The Neumann gap of a polyomino of 20 squares

· · · · A · ·
· B C D E F G
· H I J K L M
N O · P Q R ·
S · · T · · ·

With ∂ψ/∂n = 0 on the boundary of these 20 unit squares, the continuum −∇² has λ₁ = 0. Bound λ₂. Where is its eigenfunction steepest?

Bounds are rounded outwards (lower ones down, upper ones up). Widths come from the printed bounds.

Let m be the mean of ψ on a square. Over adjacent pairs, Σ(m − m′)² ≤ ∫|∇ψ|², and the variance within the squares is at most ∫|∇ψ|²/π². Adding the variances between and within them gives 1/λ₂ ≤ 1/a + 1/π², where a is the gap of the squares' graph Laplacian.

Dropping BH, CI, EK, FL, GM, PQ and QR leaves a tree. Join every pair of squares by its path. By Cauchy–Schwarz, 20/a is at most the largest total length of the paths through one link.

link | smaller side | sizes | each side's summed distances to it | total length
DJ | ABCDEFG | 7, 13 | 11, 29 | 7×13 + 13×11 + 7×29 = 437
IJ | HINOS | 5, 15 | 10, 32 | 5×15 + 15×10 + 5×32 = 385
HI | HNOS | 4, 16 | 6, 47 | 4×16 + 16×6 + 4×47 = 348
JK | KLMQR | 5, 15 | 6, 36 | 5×15 + 15×6 + 5×36 = 345
DE | AEFG | 4, 16 | 4, 45 | 4×16 + 16×4 + 4×45 = 308
HO | NOS | 3, 17 | 3, 63 | 3×17 + 17×3 + 3×63 = 291
KL | LMR | 3, 17 | 2, 52 | 3×17 + 17×2 + 3×52 = 241
NO | NS | 2, 18 | 1, 80 | 2×18 + 18×1 + 2×80 = 214
EF | FG | 2, 18 | 1, 62 | 2×18 + 18×1 + 2×62 = 178
CD | BC | 2, 18 | 1, 50 | 2×18 + 18×1 + 2×50 = 154
JP | PT | 2, 18 | 1, 44 | 2×18 + 18×1 + 2×44 = 142
NS | S | 1, 19 | 0, 98 | 19 + 98 = 117
FG | G | 1, 19 | 0, 80 | 19 + 80 = 99
LM | M | 1, 19 | 0, 70 | 19 + 70 = 89
LR | R | 1, 19 | 0, 70 | 19 + 70 = 89
BC | B | 1, 19 | 0, 68 | 19 + 68 = 87
AE | A | 1, 19 | 0, 64 | 19 + 64 = 83
PT | T | 1, 19 | 0, 62 | 19 + 62 = 81
KQ | Q | 1, 19 | 0, 56 | 19 + 56 = 75

So a ≥ 20/437 and λ₂ ≥ 0.0455. The full Laplacian has the diagonal (1, 2, 3, 3, 4, 3, 2, 3, 3, 4, 4, 4, 2, 2, 2, 3, 3, 2, 1, 1). With 0.12 taken off it, the pivots are 0.880, 1.88, 2.35, 2.45, 2.34, 2.45, 1.47, 2.20, 1.63, 2.38, 2.63, 2.71, 0.505, 1.88, 0.466, 1.89, 0.652, −6.08, 0.049, 0.050. Only R's is negative, so a > 0.12 and λ₂ ≥ 0.118. From above, try a bilinear ψ with these corner values:

  ·   ·   ·   ·  −7  −7   ·   ·
  ·   9   7   2  −5  −8 −11 −12
  ·  10   8   2  −4  −8 −11 −12
 22  17  12   0  −5  −8 −10 −11
 23  21  18  −5  −6  −8  −9   ·
 24  24   ·  −6  −6   ·   ·   ·

Summed from A to T, ∫|∇ψ|² = (24 + 30 + 184 + 256 + 76 + 54 + 6 + 264 + 528 + 196 + 76 + 40 + 12 + 120 + 250 + 124 + 40 + 16 + 34 + 4)/6 = 389, ∫ψ² = (1650 + 2616 + 904 + 184 + 1444 + 3276 + 4764 + 5100 + 1344 + 208 + 1444 + 3100 + 4362 + 15558 + 10528 + 634 + 1660 + 2764 + 19060 + 1192)/36 = 2272 and ∫ψ = 5/2. Without its mean, ψ gives λ₂ ≤ 0.172. On triangles of diameter h, Crouzeix–Raviart elements with Liu's correction, and conforming linear ones, give these lower and upper bounds:

h | edges | lower | upper | width/upper | time
1 | 134 | 0.136 | 0.173 | 21% | 7 ms
1/2 | 508 | 0.145 | 0.160 | 9.4% | 10 ms
1/4 | 1976 | 0.1496 | 0.1553 | 3.7% | 30 ms
1/8 | 7792 | 0.1512 | 0.1535 | 1.5% | 0.2 s (also bounding λ₃ to λ₆)

As the last mesh also gives λ₃ ≥ 0.483, the level is simple. An accurate trial state spends these percentages of its kinetic energy in each square, uncertified:

 ·  ·  ·  ·  1  ·  ·
 ·  3  8  9  4  1 <1
 · 15 20  9  3  1 <1
 6 13  ·  3  2 <1  ·
 2  ·  · <1  ·  ·  ·

H, I and O take 48% of it, on 15% of the area.